# Ruling out fractional charges with products of consecutive integers: 10 electrons in 7 orbitals of the molecule C=[Si](N)O

The molecule CH₅NOSi (SMILES C=[Si](N)O). Bond lengths in Å: Si–O 1.63; O–H9 0.95. We keep 10 electrons in 7 atom-centred combinations of RHF/6-31G* orbitals, and freeze the other 30. They are 1 = sp(O→H9), 2 = s(H9), 3 = sp(Si→O), 4 = sp(O→Si), 5 = sp(O), 6 = p(O), 7 = p(N). Only h_pp and the Coulomb integrals (pp|qq) are kept, with the mean field of the other repulsion integrals included in h.

H = Σ h_pq E_pq + ½ Σ (pq|rs) (E_pq E_rs − δ_qr E_ps), where E_pq = a†_p↑ a_q↑ + a†_p↓ a_q↓. It is defined by these rounded integrals, in units of 5 millihartree, with h_pq = h_qp and (pq|rs) = (qp|rs) = (rs|pq). Any others are zero.
h11 = −1246, h22 = −722, h33 = −625, h44 = −1213, h55 = −1142, h66 = −1109, h77 = −543
(11|11) = 212, (11|22) = 112, (11|33) = 68, (11|44) = 150, (11|55) = 146, (11|66) = 149, (11|77) = 38, (22|22) = 160, (22|33) = 52, (22|44) = 78, (22|55) = 81, (22|66) = 84, (22|77) = 30, (33|33) = 84, (33|44) = 83, (33|55) = 64, (33|66) = 70, (33|77) = 52, (44|44) = 188, (44|55) = 133, (44|66) = 141, (44|77) = 46, (55|55) = 168, (55|66) = 134, (55|77) = 41, (66|66) = 144, (66|77) = 41, (77|77) = 124

Proved bounds with decimals are rounded down, and the gaps between bounds come from the printed numbers. Means, estimates and other approximate numbers below are rounded one at a time, so a list of them can miss its exact total in the last digit, and one that shows as zero may just be small. The bounds and gains that are used to compare choices come from unrounded coefficients, so a proof with rounded ones can differ from them. Choices that are combined are tuned again together, so their gains do not simply add.

With no hopping, H depends only on the occupations n_p, which are 0, 1 or 2 and add up to 10:
H = Σ h_pp n_p + ½ Σ (pp|pp) n_p (n_p − 1) + Σ_{p<q} (pp|qq) n_p n_q.
Its lowest value E belongs to the best way of assigning whole electrons to the atoms' orbitals. Finding that is hard in general, and a lower bound that is to stay tight as a real molecule's bonds are pulled apart has to solve a problem of this type. The aim is to prove which assignment is best without listing them all.

## Letting the occupations be any real numbers

Eliminate n7 with the total, and complete the square in each of the others. The weights are all positive, and the constant that is left gives E ≥ −5630.14. All the squares vanish when every orbital has the same potential, as in electronegativity equalization, which happens at
n ≈ (1.66, 0.58, −0.39, 2.68, 2.33, 0.84, 2.30).

## A good assignment

Rounding these so as to keep their total gives the occupations 2102212, with the energy −5595. Now try moving one electron at a time.
From 2102212, the best moves change the energy by 5 for 1 → 6, 15 for 2 → 3, 1 for 2 → 6 and 34 for 5 → 6. None of them lowers it, so E ≤ −5595.

## Using that they are integers

Any sum q of occupations, with signs, is an integer, so (q − k)(q − k − 1) ≥ 0 for every integer k. Products of any two of the n_p and 2 − n_p are nonnegative too. We may subtract positive multiples of these from H, so long as its quadratic part stays positive, and complete the squares again. A product can help only if it is negative where the bound is now reached. And if the proof is to be exact, the product must be zero for the best assignment.

So in each round we use the unrounded occupations to evaluate (q − k)(q − k − 1) for every short sum q, with the k that makes it lowest, and every product of two of the n_p and 2 − n_p. Each table below has up to ten of the negative ones, picked to favour those that are short, strongly negative, and zero for our assignment. Rounding their tuned multiples can make the quadratic part negative, so we try five choices of safety margin and number of decimals, and keep the first whose bound rounds up to the highest integer.

## Round 1

With sums of up to four occupations, there are 560 products to choose from.

| product | its value there | gain, if it alone is added (computed) |
| --- | --- | --- |
| (2 − n3)(2 − n4) | −1.63 | 10.4 |
| (n1 − 1)(n1 − 2) | −0.22 | 2.8 |
| (n4 − 2)(n4 − 3) | −0.22 | 2.2 |
| (n5 − 2)(n5 − 3) | −0.22 | 2.3 |
| (n7 − 2)(n7 − 3) | −0.21 | 4.5 |
| n2 (n2 − 1) | −0.24 | 9.0 |
| n3 (n3 + 1) | −0.24 | 3.1 |
| n4 (2 − n4) | −1.84 | 10.4 |
| n6 (n6 − 1) | −0.14 | 0.2 |
| (n1 + n6 − 2)(n1 + n6 − 3) | −0.25 | 2.5 |

Each of these is zero for 2102212.

Tuning all the multiples together, and leaving out those that add little, subtract
15(2 − n3)(2 − n4) + 6(n1 − 1)(n1 − 2) + 16(n5 − 2)(n5 − 3) + 28.6(n7 − 2)(n7 − 3) + 48.8 n2 (n2 − 1)
Completing the squares exactly then gives E ≥ −5600.14.

## Round 2

With the best multiples the quadratic part becomes flat in some directions, so the bound is now reached on a whole line or plane, and what matters is a product's mean over a distribution there. The distribution that the products so far can't rule out has means and variances of about
(1.90, 0.46, 0.10, 1.99, 2.00, 1.53, 2.01) and (0.09, 0.25, 0.02, 0.01, 0.00, 0.00, 0.01).

| product | its mean there | gain, if it alone is added (computed) |
| --- | --- | --- |
| (n6 − 1)(n6 − 2) | −0.25 | 1.1 |
| (n1 + n2 − 2)(n1 + n2 − 3) | −0.19 | 1.0 |
| (n3 + n6 − 1)(n3 + n6 − 2) | −0.20 | 0.5 |
| (n3 − n6 + 2)(n3 − n6 + 1) | −0.23 | 0.3 |
| (n4 + n6 − 3)(n4 + n6 − 4) | −0.25 | 1.1 |
| (n4 − n6)(n4 − n6 − 1) | −0.24 | 0.5 |
| (n5 + n6 − 3)(n5 + n6 − 4) | −0.25 | 2.1 |
| (n5 − n6)(n5 − n6 − 1) | −0.25 | 0.3 |
| (n6 + n7 − 3)(n6 + n7 − 4) | −0.23 | 0.5 |
| (n6 − n7 + 1)(n6 − n7) | −0.24 | 0.8 |

Each of these is zero for 2102212.

Tuning all the multiples together, and leaving out those that add little, subtract in all
13(2 − n3)(2 − n4) + 7(n1 − 1)(n1 − 2) + 16(n5 − 2)(n5 − 3) + 31(n7 − 2)(n7 − 3) + 47 n2 (n2 − 1) + 3(n1 + n2 − 2)(n1 + n2 − 3) + 3(n4 + n6 − 3)(n4 + n6 − 4) + 6(n5 + n6 − 3)(n5 + n6 − 4)
Completing the squares exactly then gives E ≥ −5597.86.

## Round 3

With the best multiples the quadratic part becomes flat in some directions, so the bound is now reached on a whole line or plane, and what matters is a product's mean over a distribution there. The distribution that the products so far can't rule out has means and variances of about
(1.90, 0.25, 0.17, 2.00, 2.01, 1.66, 2.01) and (0.09, 0.19, 0.03, 0.02, 0.01, 0.32, 0.01).

| product | its mean there | gain, if it alone is added (computed) |
| --- | --- | --- |
| n3 (n3 − 1) | −0.11 | 0.2 |
| (n1 − n3 − 1)(n1 − n3 − 2) | −0.18 | 0.7 |
| (n2 + n3)(n2 + n3 − 1) | −0.12 | 0.1 |
| (n3 − n5 + 2)(n3 − n5 + 1) | −0.12 | 0.1 |
| (n1 + n4 + n6 − 5)(n1 + n4 + n6 − 6) | −0.16 | 0.1 |
| (n1 − n3 − n5 + 1)(n1 − n3 − n5) | −0.20 | 0.3 |
| (n1 − n3 − n7 + 1)(n1 − n3 − n7) | −0.18 | 0.8 |
| (n2 + n3 + n7 − 2)(n2 + n3 + n7 − 3) | −0.18 | 1.5 |
| (n2 + n3 − n4 + 2)(n2 + n3 − n4 + 1) | −0.19 | 0.5 |
| (n2 + n3 + n7 − n4)(n2 + n3 + n7 − n4 − 1) | −0.23 | 1.6 |

Each of these is zero for 2102212.

Tuning all the multiples together, and leaving out those that add little, subtract in all
15(2 − n3)(2 − n4) + 16(n5 − 2)(n5 − 3) + 28(n7 − 2)(n7 − 3) + 36 n2 (n2 − 1) + 9(n1 + n2 − 2)(n1 + n2 − 3) + 3(n4 + n6 − 3)(n4 + n6 − 4) + 11(n1 − n3 − n7 + 1)(n1 − n3 − n7) + 19(n2 + n3 + n7 − 2)(n2 + n3 + n7 − 3)
Completing the squares exactly then gives E ≥ −5595.44.

## Result

Every assignment has an integer energy, so the bound can be rounded up. That proves that E = −5595 exactly for this Hamiltonian, and that no assignment is better than 2102212. Letting the occupations be any real numbers made the first bound too low by about 176 millihartree.

# The same method for H₇⁻ on a square lattice with spacing 1.00 Å

H₇⁻, on the sites (0,0), (0,1), (1,0), (1,1), (1,2), (1,3), (2,2) of a square lattice with spacing 1.00 Å. We keep all 8 electrons, in 7 atom-centred combinations of RHF/cc-pVDZ orbitals. They are 1 = s(H1), 2 = s(H2), 3 = s(H3), 4 = s(H4), 5 = s(H5), 6 = s(H6), 7 = s(H7). Only h_pp and the Coulomb integrals (pp|qq) are kept, with the mean field of the other repulsion integrals included in h.

H = Σ h_pq E_pq + ½ Σ (pq|rs) (E_pq E_rs − δ_qr E_ps), where E_pq = a†_p↑ a_q↑ + a†_p↓ a_q↓. It is defined by these rounded integrals, in millihartree, with h_pq = h_qp and (pq|rs) = (qp|rs) = (rs|pq). Any others are zero.
h11 = −2215, h22 = −2462, h33 = −2250, h44 = −2759, h55 = −2661, h66 = −2010, h77 = −2235
(11|11) = 755, (11|22) = 409, (11|33) = 414, (11|44) = 326, (11|55) = 226, (11|66) = 160, (11|77) = 179, (22|22) = 714, (22|33) = 312, (22|44) = 425, (22|55) = 360, (22|66) = 225, (22|77) = 231, (33|33) = 716, (33|44) = 429, (33|55) = 249, (33|66) = 166, (33|77) = 228, (44|44) = 844, (44|55) = 470, (44|66) = 251, (44|77) = 351, (55|55) = 901, (55|66) = 422, (55|77) = 429, (66|66) = 636, (66|77) = 316, (77|77) = 697

With no hopping, H depends only on the occupations n_p, which are 0, 1 or 2 and add up to 8:
H = Σ h_pp n_p + ½ Σ (pp|pp) n_p (n_p − 1) + Σ_{p<q} (pp|qq) n_p n_q.
Its lowest value E belongs to the best way of assigning whole electrons to the atoms' orbitals.

## Letting the occupations be any real numbers

Eliminate n7 with the total, and complete the square in each of the others. The weights are all positive, and the constant that is left gives E ≥ −9990.2. All the squares vanish when every orbital has the same potential, as in electronegativity equalization, which happens at
n ≈ (1.16, 1.24, 1.12, 0.96, 0.81, 1.40, 1.32).

## A good assignment

Rounding these so as to keep their total gives the occupations 1111121, with the energy −9848. Now try moving one electron at a time.
From 1111121, the best moves change the energy by 88 for 6 → 1, 48 for 6 → 2, 98 for 6 → 3 and 30 for 6 → 7. None of them lowers it, so E ≤ −9848.

## Round 1

With sums of up to four occupations, there are 560 products to choose from.

| product | its value there | gain, if it alone is added (computed) |
| --- | --- | --- |
| (n1 − 1)(n1 − 2) | −0.13 | 5 |
| (n2 − 1)(n2 − 2) | −0.18 | 12 |
| (n6 − 1)(n6 − 2) | −0.24 | 36 |
| (n7 − 1)(n7 − 2) | −0.22 | 23 |
| n5 (n5 − 1) | −0.16 | 9 |
| (n1 + n6 − 2)(n1 + n6 − 3) | −0.25 | 25 |
| (n1 + n7 − 2)(n1 + n7 − 3) | −0.25 | 26 |
| (n2 + n7 − 2)(n2 + n7 − 3) | −0.25 | 21 |
| (n3 + n6 − 2)(n3 + n6 − 3) | −0.25 | 28 |
| (n3 + n7 − 2)(n3 + n7 − 3) | −0.25 | 24 |

Each of these is zero for 1111121.

Tuning all the multiples together, and leaving out those that add little, subtract
100(n1 − 1)(n1 − 2) + 118(n2 − 1)(n2 − 2) + 131(n6 − 1)(n6 − 2) + 63(n7 − 1)(n7 − 2) + 68 n5 (n5 − 1) + 54(n3 + n6 − 2)(n3 + n6 − 3) + 79(n3 + n7 − 2)(n3 + n7 − 3)
Completing the squares exactly then gives E ≥ −9882.9.

## Round 2

With the best multiples the quadratic part becomes flat in some directions, so the bound is now reached on a whole line or plane, and what matters is a product's mean over a distribution there. The distribution that the products so far can't rule out has means and variances of about
(1.01, 1.02, 1.35, 0.97, 0.99, 1.47, 1.19) and (0.01, 0.02, 0.01, 0.02, 0.01, 0.25, 0.15).

| product | its mean there | gain, if it alone is added (computed) |
| --- | --- | --- |
| (n3 − 1)(n3 − 2) | −0.21 | 13 |
| (n1 + n3 − 2)(n1 + n3 − 3) | −0.23 | 17 |
| (n1 − n3 + 1)(n1 − n3) | −0.18 | 1 |
| (n2 + n3 − 2)(n2 + n3 − 3) | −0.16 | 3 |
| (n2 − n3 + 1)(n2 − n3) | −0.22 | 4 |
| (n3 + n4 − 2)(n3 + n4 − 3) | −0.22 | 13 |
| (n3 + n5 − 2)(n3 + n5 − 3) | −0.19 | 5 |
| (n3 − n4)(n3 − n4 − 1) | −0.18 | 3 |
| (n3 − n5)(n3 − n5 − 1) | −0.23 | 9 |
| (n6 + n7 − 2)(n6 + n7 − 3) | −0.21 | 14 |

Each of these is zero for 1111121.

Tuning all the multiples together, and leaving out those that add little, subtract in all
113.7(n1 − 1)(n1 − 2) + 134.6(n2 − 1)(n2 − 2) + 165.6(n6 − 1)(n6 − 2) + 124.6(n7 − 1)(n7 − 2) + 70.1 n5 (n5 − 1) + 28.8(n3 + n7 − 2)(n3 + n7 − 3) + 49.3(n1 + n3 − 2)(n1 + n3 − 3) + 71.1(n3 + n4 − 2)(n3 + n4 − 3) + 55.1(n6 + n7 − 2)(n6 + n7 − 3)
Completing the squares exactly then gives E ≥ −9854.8.

## Round 3

With the best multiples the quadratic part becomes flat in some directions, so the bound is now reached on a whole line or plane, and what matters is a product's mean over a distribution there. The distribution that the products so far can't rule out has means and variances of about
(1.09, 1.11, 1.02, 0.99, 0.94, 1.83, 1.03) and (0.08, 0.10, 0.00, 0.01, 0.06, 0.14, 0.03).

| product | its mean there | gain, if it alone is added (computed) |
| --- | --- | --- |
| (n1 + n2 − 2)(n1 + n2 − 3) | −0.15 | 5 |
| (n5 + n6 − 2)(n5 + n6 − 3) | −0.14 | 4 |
| (n1 + n2 + n3 − 3)(n1 + n2 + n3 − 4) | −0.15 | 5 |
| (n1 + n2 + n4 − 3)(n1 + n2 + n4 − 4) | −0.15 | 5 |
| (n1 + n2 − n3 − 1)(n1 + n2 − n3 − 2) | −0.15 | 2 |
| (n1 + n2 − n5 − 1)(n1 + n2 − n5 − 2) | −0.15 | 3 |
| (n1 + n7 − n5 − 1)(n1 + n7 − n5 − 2) | −0.15 | 2 |
| (n3 + n5 + n6 − 3)(n3 + n5 + n6 − 4) | −0.15 | 5 |
| (n4 − n5 − n6 + 2)(n4 − n5 − n6 + 1) | −0.16 | 5 |
| (n5 + n6 + n7 − 3)(n5 + n6 + n7 − 4) | −0.15 | 7 |

Each of these is zero for 1111121.

Tuning all the multiples together, and leaving out those that add little, subtract in all
35(n1 − 1)(n1 − 2) + 84(n2 − 1)(n2 − 2) + 174(n6 − 1)(n6 − 2) + 145(n7 − 1)(n7 − 2) + 59 n5 (n5 − 1) + 94(n1 + n3 − 2)(n1 + n3 − 3) + 143(n5 + n6 + n7 − 3)(n5 + n6 + n7 − 4)
Completing the squares exactly then gives E ≥ −9848.2.

## Result

Every assignment has an integer energy, so the bound can be rounded up. That proves that E = −9848 exactly for this Hamiltonian, and that no assignment is better than 1111121. Letting the occupations be any real numbers made the first bound too low by about 142 millihartree.

# The same method for H₇⁻ on a square lattice with spacing 1.50 Å

H₇⁻, on the sites (0,0), (0,1), (1,0), (1,1), (1,2), (1,3), (2,2) of a square lattice with spacing 1.50 Å. We keep all 8 electrons, in 7 atom-centred combinations of RHF/cc-pVDZ orbitals. They are 1 = s(H1), 2 = s(H2), 3 = s(H3), 4 = s(H4), 5 = s(H5), 6 = s(H6), 7 = s(H7). Only h_pp and the Coulomb integrals (pp|qq) are kept, with the mean field of the other repulsion integrals included in h.

H = Σ h_pq E_pq + ½ Σ (pq|rs) (E_pq E_rs − δ_qr E_ps), where E_pq = a†_p↑ a_q↑ + a†_p↓ a_q↓. It is defined by these rounded integrals, in millihartree, with h_pq = h_qp and (pq|rs) = (qp|rs) = (rs|pq). Any others are zero.
h11 = −1789, h22 = −1955, h33 = −1830, h44 = −2166, h55 = −2070, h66 = −1621, h77 = −1758
(11|11) = 680, (11|22) = 315, (11|33) = 326, (11|44) = 236, (11|55) = 156, (11|66) = 112, (11|77) = 125, (22|22) = 634, (22|33) = 234, (22|44) = 322, (22|55) = 249, (22|66) = 159, (22|77) = 162, (33|33) = 647, (33|44) = 320, (33|55) = 174, (33|66) = 117, (33|77) = 158, (44|44) = 708, (44|55) = 339, (44|66) = 180, (44|77) = 251, (55|55) = 739, (55|66) = 328, (55|77) = 324, (66|66) = 593, (66|77) = 235, (77|77) = 628

With no hopping, H depends only on the occupations n_p, which are 0, 1 or 2 and add up to 8:
H = Σ h_pp n_p + ½ Σ (pp|pp) n_p (n_p − 1) + Σ_{p<q} (pp|qq) n_p n_q.
Its lowest value E belongs to the best way of assigning whole electrons to the atoms' orbitals.

## Letting the occupations be any real numbers

Eliminate n7 with the total, and complete the square in each of the others. The weights are all positive, and the constant that is left gives E ≥ −8418.5. All the squares vanish when every orbital has the same potential, as in electronegativity equalization, which happens at
n ≈ (1.14, 1.21, 1.17, 1.02, 0.90, 1.31, 1.25).

## A good assignment

Rounding these so as to keep their total gives the occupations 1111121, with the energy −8264. Now try moving one electron at a time.
From 1111121, the best moves change the energy by 58 for 6 → 1, 17 for 6 → 2, 43 for 6 → 3 and 22 for 6 → 7. None of them lowers it, so E ≤ −8264.

## Round 1

With sums of up to four occupations, there are 560 products to choose from.

| product | its value there | gain, if it alone is added (computed) |
| --- | --- | --- |
| (n2 − 1)(n2 − 2) | −0.17 | 9 |
| (n3 − 1)(n3 − 2) | −0.14 | 6 |
| (n6 − 1)(n6 − 2) | −0.22 | 23 |
| (n7 − 1)(n7 − 2) | −0.19 | 14 |
| (n1 + n6 − 2)(n1 + n6 − 3) | −0.25 | 26 |
| (n2 + n6 − 2)(n2 + n6 − 3) | −0.25 | 29 |
| (n2 + n7 − 2)(n2 + n7 − 3) | −0.25 | 24 |
| (n3 + n6 − 2)(n3 + n6 − 3) | −0.25 | 29 |
| (n3 + n7 − 2)(n3 + n7 − 3) | −0.24 | 22 |
| (n6 + n7 − 2)(n6 + n7 − 3) | −0.25 | 32 |

Each of these is zero for 1111121.

Tuning all the multiples together, and leaving out those that add little, subtract
76(n2 − 1)(n2 − 2) + 70(n3 − 1)(n3 − 2) + 115(n7 − 1)(n7 − 2) + 57(n1 + n6 − 2)(n1 + n6 − 3) + 64(n2 + n6 − 2)(n2 + n6 − 3) + 67(n3 + n6 − 2)(n3 + n6 − 3) + 101(n6 + n7 − 2)(n6 + n7 − 3)
Completing the squares exactly then gives E ≥ −8317.1.

## Round 2

With the best multiples the quadratic part becomes flat in some directions, so the bound is now reached on a whole line or plane, and what matters is a product's mean over a distribution there. The distribution that the products so far can't rule out has means and variances of about
(1.37, 1.00, 1.00, 1.18, 0.98, 1.47, 1.00) and (0.01, 0.00, 0.00, 0.02, 0.10, 0.22, 0.00).

| product | its mean there | gain, if it alone is added (computed) |
| --- | --- | --- |
| (n1 − 1)(n1 − 2) | −0.22 | 15 |
| (n4 − 1)(n4 − 2) | −0.13 | 4 |
| (n1 + n2 − 2)(n1 + n2 − 3) | −0.23 | 17 |
| (n1 + n3 − 2)(n1 + n3 − 3) | −0.23 | 16 |
| (n1 + n4 − 2)(n1 + n4 − 3) | −0.19 | 5 |
| (n1 + n7 − 2)(n1 + n7 − 3) | −0.23 | 6 |
| (n1 − n2)(n1 − n2 − 1) | −0.22 | 4 |
| (n1 − n3)(n1 − n3 − 1) | −0.22 | 4 |
| (n1 − n7)(n1 − n7 − 1) | −0.22 | 5 |
| (n5 + n6 − 2)(n5 + n6 − 3) | −0.22 | 15 |

Each of these is zero for 1111121.

Tuning all the multiples together, and leaving out those that add little, subtract in all
69.7(n2 − 1)(n2 − 2) + 55.7(n3 − 1)(n3 − 2) + 94.8(n7 − 1)(n7 − 2) + 81.1(n1 + n6 − 2)(n1 + n6 − 3) + 43.2(n2 + n6 − 2)(n2 + n6 − 3) + 5.7(n3 + n6 − 2)(n3 + n6 − 3) + 81.7(n6 + n7 − 2)(n6 + n7 − 3) + 75.8(n4 − 1)(n4 − 2) + 102.9(n1 + n2 − 2)(n1 + n2 − 3) + 95.9(n1 + n3 − 2)(n1 + n3 − 3) + 39.3(n1 + n7 − 2)(n1 + n7 − 3) + 92.9(n5 + n6 − 2)(n5 + n6 − 3)
Completing the squares exactly then gives E ≥ −8264.7.

## Result

Every assignment has an integer energy, so the bound can be rounded up. That proves that E = −8264 exactly for this Hamiltonian, and that no assignment is better than 1111121. Letting the occupations be any real numbers made the first bound too low by about 155 millihartree.